Two-sided bounds on the four lowest S levels of charges −2, −1, +4 with masses 1, 4, ∞

Particles 1, 2 and 3 have charges −2, −1, +4 and masses 1, 4, ∞, and move in continuous space. With ħ = 1,
H = p₁²/2 + p₂²/8 − 8/r₁ − 4/r₂ + 2/r₁₂,
where r₁ and r₂ are measured from particle 3.
The S sector has L = 0 and even parity. Its continuum starts at E∞ = −32, the 1s energy of the pair (1, 3). The pair (2, 3) has the same energy. Enclose its lowest levels E₁ ≤ E₂ ≤ E₃ ≤ E₄, relative to the binding energies Bₖ = E∞ − Eₖ.

Bounds and the final ranges are rounded outwards (lower ends down, upper ends up). Gaps, shortfalls and percentages in the text come from the printed numbers, unless stated otherwise.

Dropping the repulsion. Removing the positive term 2/r₁₂ lowers every level and leaves the hydrogenic energies −32/n₁² − 32/n₂², of which those with both particles above 1s lie in the continuum. So E₁ ≥ −64.000 (1s1s), E₂ ≥ −40.000 (1s2s), E₃ ≥ −40.000 (2s1s), E₄ ≥ −35.556 (1s3s) and E₅ ≥ −35.556 (3s1s). Particle 1's orbital is named first. The radial functions begin 1s ∝ exp(−8r₁), 2s ∝ (1 − 4r₁) exp(−4r₁), 1s ∝ exp(−16r₂), 2s ∝ (1 − 8r₂) exp(−8r₂) and 3s ∝ (1 − (32/3)r₂ + 19.0r₂²) exp(−(16/3)r₂).

Bazley's projection. Part of the repulsion can be put back: summed over the lowest j of these states, Cauchy–Schwarz gives 1/r₁₂ ≥ Σ |m⟩(D⁻¹)ₘₙ⟨n| with Dₘₙ = ⟨m|r₁₂|n⟩. For 1s1s, 1s2s, 2s1s and 1s3s,
D ≈ [0.214, −0.0210, −0.0649, −0.00851; −0.0210, 0.424, −0.00321, −0.105; −0.0649, −0.00321, 0.757, −0.00140; −0.00851, −0.105, −0.00140, 0.868],
2D⁻¹ ≈ [9.66, 0.524, 0.830, 0.159; 0.524, 4.89, 0.0668, 0.597; 0.830, 0.0668, 2.71, 0.0206; 0.159, 0.597, 0.0206, 2.38],
whose diagonal keeps 74%, 82%, 74% and 80% of their mean repulsions 13.0, 6.00, 3.66 and 2.98. Adding such a matrix, unrounded, to the j energies and diagonalizing gives the bounds below, for some of the j tried. States left out keep their energies, and are named in brackets where they set a bound.
j | up to | E₁ ≥ | E₂ ≥ | E₃ ≥ | E₄ ≥ | E₅ ≥
1 | 1s1s | −54.660 | −40.000 (1s2s) | −40.000 (2s1s) | −35.556 (1s3s) | −35.556 (3s1s)
2 | 1s2s | −54.625 | −40.000 (2s1s) | −35.556 (1s3s) | −35.556 (3s1s) | −35.247
3 | 2s1s | −54.414 | −37.252 | −35.556 (1s3s) | −35.556 (3s1s) | −35.242
4 | 1s3s | −54.406 | −37.252 | −35.556 (3s1s) | −35.263 | −34.000 (1s4s)
5 | 3s1s | −54.353 | −37.174 | −35.263 | −34.249 | −34.000 (1s4s)
6 | 1s4s | −54.350 | −37.174 | −35.258 | −34.249 | −34.000 (4s1s)
8 | 1s5s | −54.328 | −37.151 | −35.255 | −34.228 | −33.280 (5s1s)
9 | 5s1s | −54.317 | −37.141 | −35.255 | −34.219 | −33.232
18 | 1s10s | −54.300 | −37.128 | −35.251 | −34.209 | −33.226

Temple and Lehmann. Take the bound on E₅ as ρ = −33.226. No level lies between E₄ and ρ, so (H − E₄)(H + 33.226) ≥ 0. Any ψ with ⟨H⟩ < −33.226 and variance σ² then gives E₄ ≥ ⟨H⟩ − σ²/(−33.226 − ⟨H⟩). Temple's bound uses the fourth Rayleigh–Ritz function, and Lehmann's the function that maximizes the right-hand side, among
ψ = P(Ω) exp(−8r₁ − 2.6r₂) + P(Ω − 1) exp(−2r₁ − 16r₂) + P(Ω − 2) exp(−12r₁ − 12r₂),
where each P(n) is any polynomial of degree n in r₁, r₂, r₁₂ (absent for n < 0). For φ = exp(−8r₁ − 2.6r₂), with θᵢ the angle at particle i,
Hφ/φ ≈ −32.845 − 3.35/r₂ + 2/r₁₂,
[H, r₁₂]φ/φ ≈ −1.25/r₁₂ + 8 cos θ₁ + 0.65 cos θ₂,
so a factor 1 + 1.6r₁₂ cancels φ's pole at r₁₂ = 0. The table gives the Ritz upper bound, that function's variance, the two lower bounds, and the gap from Lehmann to Ritz.
Ω | terms | Ritz | σ² | Temple | Lehmann | gap/B₄ | seconds
1 | 5 | 0.0 | 954 | – | – | – | 0.01
2 | 15 | −33.0 | 2.47 | – | – | – | 0.02
3 | 34 | −34.05 | 0.464 | −34.62 | −34.28 | 0.11 | 0.05
4 | 65 | −34.060 | 0.0568 | −34.129 | −34.094 | 0.017 | 0.2
5 | 111 | −34.0604 | 0.00906 | −34.072 | −34.0662 | 0.0028 | 0.6
6 | 175 | −34.0604 | 0.00262 | −34.0636 | −34.0621 | 8.3e-4 | 2
7 | 260 | −34.06044 | 9.18e-4 | −34.0616 | −34.06100 | 2.7e-4 | 4
Up to Ω = 2 the Ritz value exceeds −33.226, so no lower bound is given. Interval arithmetic certifies −34.06100 ≤ E₄ ≤ −34.06044, and the upper bound gives the scale B₄ ≈ 2.060.

A certificate of 11 terms:
ψ = (r₂ − 2.1r₂² − 0.072r₁r₂ + 0.074r₁r₁₂ + 0.66r₂³) exp(−8r₁ − 2.6r₂) + (1.1 − 5.4r₁ + 4r₁²) exp(−2r₁ − 16r₂) + (−1.2r₂ − r₁ + 1.2r₁₂) exp(−12r₁ − 12r₂)
has ⟨H⟩ ≈ −34.003 and σ² ≈ 0.330. Subtracting 0.330/0.777 gives E₄ ≥ −34.43, which is 0.18 B₄ short of the upper bound. Refitting without each term in turn, with unrounded coefficients, multiplies the shortfall by 1.6, 1.4, 1.0, 1.0, 1.2, 3.6, 3.8, 3.8, 1.3, 1.3, 2.6. With so few terms the bound is still weaker than Bazley's −34.209.

Lehmann's bound on E₄ at Ω = 5, with other proved values of ρ, each rounded down, and its shortfall from the upper bound −34.06044:
level that ρ bounds, and how | ρ | E₄ ≥ | shortfall/B₄
E₅, Bazley, j = 4 | −34 | −34.144 | 0.041
E₅, as above | −33.226 | −34.0662 | 0.0028
Taking E∞ for ρ, as if no level lay between, would return −32.4, which exceeds the upper bound and is false.

Level 3. The lower bound on E₄ now serves as ρ = −34.061, with
ψ = P(Ω) exp(−8r₁ − 4.5r₂) + P(Ω − 1) exp(−3.4r₁ − 16r₂) + P(Ω − 2) exp(−12r₁ − 12r₂). Its first term has Hφ/φ ≈ −34.531 − 2.875/r₂ + 2/r₁₂.
Ω | terms | Ritz | σ² | Temple | Lehmann | gap/B₃ | seconds
1 | 5 | −31.1 | 275 | – | – | – | 0.01
2 | 15 | −34.82 | 3.60 | −39.6 | −36.0 | 0.41 | 0.02
3 | 34 | −34.84 | 0.572 | −35.58 | −35.20 | 0.13 | 0.06
4 | 65 | −34.848 | 0.117 | −35.00 | −34.891 | 0.015 | 0.2
5 | 111 | −34.8484 | 0.0113 | −34.863 | −34.8552 | 0.0024 | 0.5
6 | 175 | −34.8484 | 0.00231 | −34.8514 | −34.8499 | 5.3e-4 | 2
7 | 260 | −34.848448 | 7.59e-4 | −34.84942 | −34.84889 | 1.6e-4 | 4
Up to Ω = 1 the Ritz value exceeds −34.061, so no lower bound is given. So −34.84889 ≤ E₃ ≤ −34.848448, and the upper bound gives the scale B₃ ≈ 2.848.

A certificate of 10 terms:
ψ = (r₂ − 0.16r₁ + 0.19r₁₂ + 0.24r₁r₁₂ − 0.083r₁₂²) exp(−8r₁ − 4.5r₂) + (−0.13 − 0.15r₂ − 0.12r₁₂) exp(−3.4r₁ − 16r₂) + (−0.17 − 0.49r₁₂) exp(−12r₁ − 12r₂)
has ⟨H⟩ ≈ −34.93 and σ² ≈ 0.958. Subtracting 0.958/0.869 gives E₃ ≥ −36.1, which is 0.44 B₃ short of the upper bound. Refitted without each term in turn, the shortfall grows by factors of 14, 2.1, 2.3, 1.7, 1.2, 3.0, 1.4, 1.2, 4.1, 1.8. With so few terms the bound is still weaker than Bazley's −35.251.

Uncertified moments of three trial functions for E₃, where a cusp is the mean logarithmic slope of ψ at contact:
function | Ritz, Ω = 2 | Lehmann, Ω = 2 | Ritz, Ω = 7
⟨r₁⟩ | 0.2017 | 0.2197 | 0.2339
⟨r₂⟩ | 0.5335 | 0.5796 | 0.5212
⟨r₁₂⟩ | 0.5898 | 0.6531 | 0.6110
⟨1/r₁₂⟩ | 2.131 | 1.870 | 2.090
cusp in r₁ (Kato's value: −8) | −7.906 | −7.989 | −8.000
cusp in r₂ (Kato's value: −16) | −16.34 | −16.05 | −16.00
cusp in r₁₂ (Kato's value: 1.6) | 0.0657 | 0.828 | 1.56

Level 2. The lower bound on E₃, rounded down, now serves as ρ = −34.85, with
ψ = P(Ω) exp(−8r₁ − 5.2r₂) + P(Ω − 1) exp(−3.9r₁ − 16r₂) + P(Ω − 2) exp(−20r₁ − 20r₂). Its first term has Hφ/φ ≈ −35.38 − 2.7/r₂ + 2/r₁₂.
Ω | terms | Ritz | σ² | Temple | Lehmann | gap/B₂ | seconds
1 | 5 | −34.882 | 7.92 | −283 | −55 | 4.2 | 0.02
2 | 15 | −36.434 | 25.1 | −53 | −38.2 | 0.37 | 0.03
3 | 34 | −36.747 | 1.26 | −37.42 | −36.776 | 0.0061 | 0.08
4 | 65 | −36.7570 | 0.290 | −36.91 | −36.7617 | 9.9e-4 | 0.2
5 | 111 | −36.7575 | 0.0121 | −36.7639 | −36.7589 | 2.9e-4 | 0.7
6 | 175 | −36.75751 | 0.00215 | −36.7587 | −36.75779 | 5.9e-5 | 2
7 | 260 | −36.757515 | 2.53e-4 | −36.75765 | −36.757571 | 1.2e-5 | 4
At Ω = 2, by the unrounded values, Lehmann gives up about 1.0 in ⟨H⟩ to cut σ² from 25.1 to 1.53. So −36.757571 ≤ E₂ ≤ −36.757515, and the upper bound gives the scale B₂ ≈ 4.758.

A certificate of 9 terms:
ψ = (r₂ + 0.13r₁₂ − 0.29r₁r₂ + 0.29r₁r₁₂) exp(−8r₁ − 5.2r₂) + (0.21 − 0.71r₂ − 0.64r₁ + 0.72r₁r₂ − 2.3r₁²) exp(−3.9r₁ − 16r₂)
has ⟨H⟩ ≈ −36.174 and σ² ≈ 1.18. Subtracting 1.18/1.324 gives E₂ ≥ −37.07, which is 0.066 B₂ short of the upper bound. Refitted without each term in turn, the shortfall grows by factors of 11, 3.5, 1.5, 1.6, 2.4, 3.9, 1.9, 1.8, 20.

Where the slack in E₂ is. By quadrature, each range of the larger distance holds these shares of the Ritz function's probability and variance:
max(r₁, r₂) | probability at Ω = 5 | σ² at Ω = 2 | σ² at Ω = 5
below 0.06 | 0.1% | 25.5% | 12.0%
0.06 to 0.2 | 3.5% | 60.2% | 60.4%
0.2 to 0.9 | 45.7% | 11.4% | 24.9%
0.9 to 2 | 49.6% | 2.8% | 2.1%
above 2 | 1.1% | 0.1% | 0.6%

Level 1. The lower bound on E₂, rounded down, now serves as ρ = −36.8, with
ψ = P(Ω) exp(−8r₁ − 19r₂) + P(Ω − 1) exp(−11r₁ − 16r₂) + P(Ω − 1) exp(−32r₁ − 32r₂). Its first term has Hφ/φ ≈ −77.125 + 0.75/r₂ + 2/r₁₂.
Ω | terms | Ritz | σ² | Temple | Lehmann | gap/B₁ | seconds
0 | 1 | −49 | 373 | −80 | −80 | 1.5 | 0.01
1 | 6 | −51.92 | 40.0 | −54.6 | −52.74 | 0.041 | 0.01
2 | 18 | −52.063 | 3.93 | −52.33 | −52.099 | 0.0018 | 0.03
3 | 40 | −52.0688 | 0.251 | −52.086 | −52.0730 | 2.1e-4 | 0.1
4 | 75 | −52.06909 | 0.0225 | −52.0706 | −52.06958 | 2.4e-5 | 0.3
5 | 126 | −52.069104 | 0.00325 | −52.06932 | −52.069168 | 3.2e-6 | 0.8
6 | 196 | −52.0691055 | 3.55e-4 | −52.069129 | −52.0691145 | 4.5e-7 | 2
7 | 288 | −52.0691056 | 6.75e-5 | −52.0691101 | −52.0691078 | 1.1e-7 | 5
At Ω = 1, by the unrounded values, Lehmann gives up about 0.13 in ⟨H⟩ to cut σ² from 40.0 to 14.2. So −52.0691078 ≤ E₁ ≤ −52.0691056, and the upper bound gives the scale B₁ ≈ 20.07.

A certificate of 8 terms:
ψ = (r₁ + 1.7r₁r₁₂ − r₁₂² + 7.2r₁r₂r₁₂) exp(−8r₁ − 19r₂) + (0.35 + 0.53r₁₂ + 1.7r₂² + 3.4r₁r₂) exp(−11r₁ − 16r₂)
has ⟨H⟩ ≈ −52.0544 and σ² ≈ 1.03. Subtracting 1.03/15.2544 gives E₁ ≥ −52.122, which is 0.0026 B₁ short of the upper bound. Refitted without each term in turn, the shortfall grows by factors of 77, 5.1, 3.5, 13, 380, 36, 2.7, 14.

What mattered for E₁. With the space at Ω = 5 restricted in one way at a time, the unrounded bounds lie this far from the unrounded Ritz value at Ω = 7, in units of B₁:
restriction | terms | Ritz above | Lehmann below
full space | 126 | 4.8e-8 | 3.1e-6
without exp(−11r₁ − 16r₂) | 91 | 1.3e-7 | 4.9e-6
without exp(−32r₁ − 32r₂) | 91 | 6.3e-7 | 4.3e-5
no r₁₂ in P | 51 | 0.0072 | 0.062
even powers of r₁₂ in P | 78 | 5.0e-4 | 0.040
P linear in r₁₂ | 86 | 8.2e-5 | 0.0034
P quadratic in r₁₂ | 108 | 1.8e-6 | 1.3e-4
exact cusps for each exponential | 80 | 1.6e-7 | 6.8e-6

Bazley's slack. At j = 18, with an eigenvector of about 0.998 1s1s − 0.057 2s1s − 0.028 1s2s − 0.017 3s1s + …, the bound E₁ ≥ −54.300 falls short of the best upper bound by 0.11 B₁. By the unrounded bounds, adding the single state 2s2s recovers 0.077% of the shortfall, 2p2p 0.50%, 2s3s 0.0099%, 2p3p 0.082%, 3s2s 0.0080% and 3p2p 0.064%. These gains needn't add, and these states together recover 1.0%.

What follows. Far out, particle 2 feels −2/r and has reduced mass 4, so B = 8/ν² defines an effective quantum number ν. Particle 1 doesn't stay in its 1s orbital, of mean radius 0.188, in E₂ (⟨r₁⟩ ≈ 0.938) and E₄ (⟨r₁⟩ ≈ 2.14), so ν isn't given there. The last 3 columns show how far each lower bound falls short of the best upper one, divided by that level's scale.
k | Bₖ | ν | no repulsion | Bazley | Lehmann
1 | 20.0691056 to 20.0691078 | 0.631 to 0.632 | 0.59 | 0.11 | 1.1e-7
2 | 4.757515 to 4.757571 | – | 0.68 | 0.078 | 1.2e-5
3 | 2.848448 to 2.848890 | 1.675 to 1.676 | 1.8 | 0.14 | 1.6e-4
4 | 2.06044 to 2.06100 | – | 0.73 | 0.072 | 2.7e-4